Free energy of a sixteen-vertex model on the square lattice

Each edge of the infinite square lattice is empty (0) or carries a bond (1). A vertex has Boltzmann weight 3 with no bond; 1 with one bond, two bonds at a right angle or three bonds; 2 with two bonds in line; and is otherwise forbidden. Bound κ = lim Z^(1/N), where Z sums these weights on a rectangle of N vertices, with the outgoing edges free. The free energy per vertex is −kT ln κ.

Bounds are rounded outwards (lower ones down, upper ones up), and the gaps between them come from the printed numbers.

Let λₙ and μₙ be the growth factors of Z per row on an open strip and on a cylinder, with rows of n vertices. Building Z column by column instead uses a matrix S that is symmetric, because the weights are mirror symmetric. Rayleigh's principle for S, with half of a strip as trial vector, gives κ^(n−m) ≥ λₙ/λₘ for even m < n, and tr Sⁿ gives κⁿ ≤ μₙ for even n (Calkin–Wilf).

Each growth factor is the top eigenvalue of a transfer matrix T, in which a row stands for the n edges that lead to the next. Rows equivalent under spatial symmetry form one class. Entry (i, j) sums the weights of all rows of class j that can follow one of class i. Rows that are forbidden, or that nothing can follow, are left out.

With no vertices a row is one free edge, so λ₀ = 2.
Strip of 1, on 0, 1: T = [7 4; 4 4], so λ₁ = (11 + √73)/2 ≈ 9.7720.
Strip of 2, on 00, 01, 11: T = [25 28 8; 14 23 8; 8 16 10] has the characteristic factor x³ − 58x² + 471x − 742, so λ₂ ≈ 48.628.
Cylinder of 2, joined both ways round, on 00, 01, 11: T = [15 14 4; 7 12 4; 4 8 6] has the characteristic factor x² − 31x + 134, so μ₂ = (31 + 5√17)/2 ≈ 25.808.
Strip of 3, on 000, 001, 010, 011, 101, 111: T = [90 100 49 56 28 16; 50 83 28 44 30 16; 49 56 56 60 16 16; 28 44 30 53 16 20; 28 60 16 32 35 16; 16 32 16 40 16 24] maps (14, 10, 10, 7, 7, 5) to (3418, 2408, 2418, 1715, 1701, 1216), so 2408/10 ≤ λ₃ ≤ 1715/7. Numerically, λ₃ ≈ 242.81.
Cylinder of 3, on 000, 001, 011, 111: T = [50 75 42 8; 25 58 38 8; 14 38 37 10; 8 24 30 14] maps (42, 29, 21, 15) to (5277, 3650, 2617, 1872), so 2617/21 ≤ μ₃ ≤ 3650/29. Numerically, μ₃ ≈ 125.48.
Strip of 4, on 0000, 0001, 0010, 0011, 0101, 0110, 0111, 1001, 1011, 1111: T = [325 360 350 200 196 98 112 100 112 32; 180 300 198 156 161 56 88 110 116 32; 175 198 303 166 168 105 116 56 92 32; 100 156 166 167 116 56 102 56 106 40; 98 161 168 116 162 60 92 60 102 32; 98 112 210 112 120 137 148 32 64 40; 56 88 116 102 92 74 129 32 72 48; 100 220 112 112 120 32 64 125 120 32; 56 116 92 106 102 32 72 60 117 40; 32 64 64 80 64 40 96 32 80 58] maps (20, 14, 14, 10, 10, 10, 7, 10, 7, 5) to (24108, 16990, 17080, 12114, 12064, 12162, 8623, 11986, 8555, 6114), so 11986/10 ≤ λ₄ ≤ 8623/7. Numerically, λ₄ ≈ 1213.1.
Cylinder of 4, on 0000, 0001, 0011, 0101, 0111, 1111: T = [175 360 200 98 112 16; 90 259 166 84 104 16; 50 166 147 60 106 20; 49 168 120 90 102 16; 28 104 106 51 106 24; 16 64 80 32 96 34] maps (20, 14, 10, 10, 7, 5) to (12384, 8734, 6236, 6226, 4448, 3178), so 12384/20 ≤ μ₄ ≤ 3178/5. Numerically, μ₄ ≈ 624.06.

Each eigenvalue lies between a Rayleigh quotient and the largest ratio (Tv)ᵢ/vᵢ of a positive vector (Collatz–Wielandt), and what follows uses those enclosures unrounded, or the exact values. The table takes the best m, and gives the least gap so far in ln κ over the estimated entropy, Δ ≈ 1.20 per vertex.
n | m | κ ≥ | κ ≤ | gap/Δ | time
1 | 0 | 4.8860 | – | – | <0.01 s
2 | 0 | 4.9309 | 5.0802 | 2.5% | <0.01 s
3 | 2 | 4.9931 | – | 1.4% | <0.01 s
4 | 2 | 4.9947 | 4.9982 | 0.058% | <0.01 s
5 | 4 | 4.9967 | – | 0.025% | <0.01 s
6 | 4 | 4.996829 | 4.996924 | 0.0016% | <0.01 s
7 | 6 | 4.996894 | – | 0.00050% | <0.01 s
8 | 6 | 4.9968963 | 4.9968992 | 4.8×10⁻⁵% | <0.01 s
9 | 8 | 4.99689839 | – | 1.4×10⁻⁵% | <0.01 s
10 | 8 | 4.996898447 | 4.996898533 | 1.4×10⁻⁶% | 0.01 s
11 | 10 | 4.996898513 | – | 3.3×10⁻⁷% | <0.01 s

Altogether 4.996898513 ≤ κ ≤ 4.996898533, so 1.6088174225 ≤ ln κ ≤ 1.6088174266. With all weights raised to the powers 1 ∓ 0.0002, μ₁₀ gives κ ≤ 4.996485278 and κ ≤ 4.997311893. As ln κ is convex in that power, chords to κ ≥ 4.996898513 bound its slope, the mean log weight per vertex: 0.41350 ≤ ⟨ln w⟩ ≤ 0.41362. So the entropy has 1.19519 ≤ ln κ − ⟨ln w⟩ ≤ 1.19532.